Moment bounds for a dimer of edge-sharing t₂g ions with four electrons

The cluster has six orbitals and four electrons, with model parameters in eV:
- ions A and B: orbitals xz, yz and xy at ε = 0; U = 2, J = 0.3
Each atom has Σ εᵢnᵢ + U Σ nᵢ↑nᵢ↓, plus Kanamori's (U − 5J/2)nᵢnⱼ − 2J Sᵢ·Sⱼ + J(c†ᵢ↑c†ᵢ↓cⱼ↓cⱼ↑ + h.c.) for each pair of its orbitals. The hopping −t Σσ (c†ᵢσ cⱼσ + h.c.) has t = 1 for A(xy)–B(xy); t = −0.2 for A(xz)–B(yz) and A(yz)–B(xz).

E(S) is this finite model's lowest energy with total spin S, measured from 2.2 eV, the rounded minimum without hopping. Do high-degree operators on single atoms or bilinears between atoms give the better lower bound?

Bounds are rounded outwards (lower ones down, upper ones up, after a tiny safety margin that can shift even round values). Gaps and percentages come from the printed numbers, and those marked ≤ are rounded up.

Writing n(s) for n electrons with spin s, the interacting atoms have these lowest energies at and near their fillings:
- A and B: 1(1/2) at 0; 2(0) at 1.7; 2(1) at 1.1; 3(1/2) at 4.2; 3(3/2) at 3.3

Without hopping, a lowest state has 2(1) on A and 2(1) on B, at 1.1 + 1.1. With it, numerical eigenvectors give E(0) ≤ −1.1460, E(1) ≤ −1.1827 and E(2) ≤ −0.7700. For certified lower bounds we minimize ⟨H⟩ over symmetric moments that make ⟨X†Y⟩ positive semidefinite for X and Y in one list for the whole cluster, in a state annihilated by Σnᵢ − 4, by the total Sᶻ − S and S⁺, and by operators that lead to an impossible sector. The list always has 1, c, c† and the bilinears within each atom.

One route adds the bilinears between atoms, which gives the D, Q and G conditions. The other makes each interacting atom's density matrix positive, and adds the spin-½ parts of its cubic operators c†cc and quintic ones c†c†ccc, with adjoints, in which just one orbital, a hopping one, appears an odd number of times. For example, with A's orbitals numbered in order, the commutator of c₁↑ with that atom's energy is 2n₁↓c₁↑ + 1.1n₂↑c₁↑ + 1.4n₂↓c₁↑ − 0.3S⁻₂c₁↓ + 0.3c†₁↓c₂↓c₂↑ + 1.1n₃↑c₁↑ + 1.4n₃↓c₁↑ − 0.3S⁻₃c₁↓ + 0.3c†₁↓c₃↓c₃↑. Spin dressing adds Sᶻc↑ + S⁻c↓, with an ion's spin and another atom's hopping electron.

constraints | moments for each S | seconds | E(0) ≥ | E(1) ≥ | E(2) ≥ | gap/|E(1)|
atomic density matrices | 55, 106, 106 | 0.3 | −2.401 | −2.201 | −1.201 | 86%
those + cubic | 110, 216, 216 | 0.6 | −1.417 | −1.337 | −0.7937 | 13%
those + cubic + quintic | 629, 1254, 1254 | 37 | −1.2199 | −1.2778 | −0.7936 | 8.0%
DQG | 47, 96, 96 | 0.4 | −1.2211 | −1.2115 | −0.7701 | 2.4%
DQG + atomic density matrices | 66, 134, 134 | 0.4 | −1.2211 | −1.2115 | −0.7701 | 2.4%
both routes | 629, 1260, 1260 | 23 | −1.1694 | −1.1963 | −0.7701 | 1.1%
both + spin dressing | 674, 1368, 1368 | 34 | −1.1654 | −1.1950 | −0.7701 | 1.0%

For the triplet, which hopping takes down to −1.18 eV, the atomic route leaves 3.3 times the gap that DQG does. The trial states put the singlet 36.7 meV above the triplet, and the table proves at least 17.3 meV. These are some uncertified optimal moments for S = 1, each rounded on its own, where a hop is Σσ (c†c + h.c.).

mean of | first row | with cubic | DQG | last row | trial state, symmetrized
electrons in A(xz) | 0.525 | 0.584 | 0.508 | 0.505 | 0.502
electrons in A(xy) | 0.950 | 0.832 | 0.984 | 0.991 | 0.996
spin squared on A | 1.800 | 1.780 | 1.454 | 1.454 | 1.451
hop A(xz)–B(yz) | −1.050 | −0.857 | −0.755 | −0.764 | −0.746
hop A(xy)–B(xy) | 1.900 | 1.507 | 1.704 | 1.712 | 1.730
spin product of A and B | −0.800 | −0.780 | −0.454 | −0.454 | −0.451

Scaling every hopping changes the comparison as follows.

S | factor | E(S) ≤ | with cubic | gap | DQG | gap
0 | 0.25 | −0.0859 | −0.1719 | 100% | −0.1089 | 27%
0 | 0.5 | −0.3324 | −0.522 | 57% | −0.3910 | 18%
0 | 2 | −3.2349 | −3.577 | 11% | −3.2818 | 1.4%
0 | 4 | −7.8065 | −8.229 | 5.4% | −7.8275 | 0.27%
1 | 0.25 | −0.0644 | −0.166 | 158% | −0.0929 | 44%
1 | 0.5 | −0.2990 | −0.496 | 66% | −0.3451 | 15%
1 | 2 | −3.3636 | −3.4094 | 1.4% | −3.3767 | 0.39%
1 | 4 | −8.0030 | −8.0158 | 0.16% | −8.0073 | 0.054%
2 | 0.25 | −0.076498 | −0.0872 | 14% | −0.076499 | ≤0.01%
2 | 0.5 | −0.26394 | −0.2861 | 8.4% | −0.26395 | ≤0.01%
2 | 2 | −1.91221 | −1.9266 | 0.75% | −1.91222 | ≤0.01%
2 | 4 | −4.28140 | −4.2891 | 0.18% | −4.28141 | ≤0.01%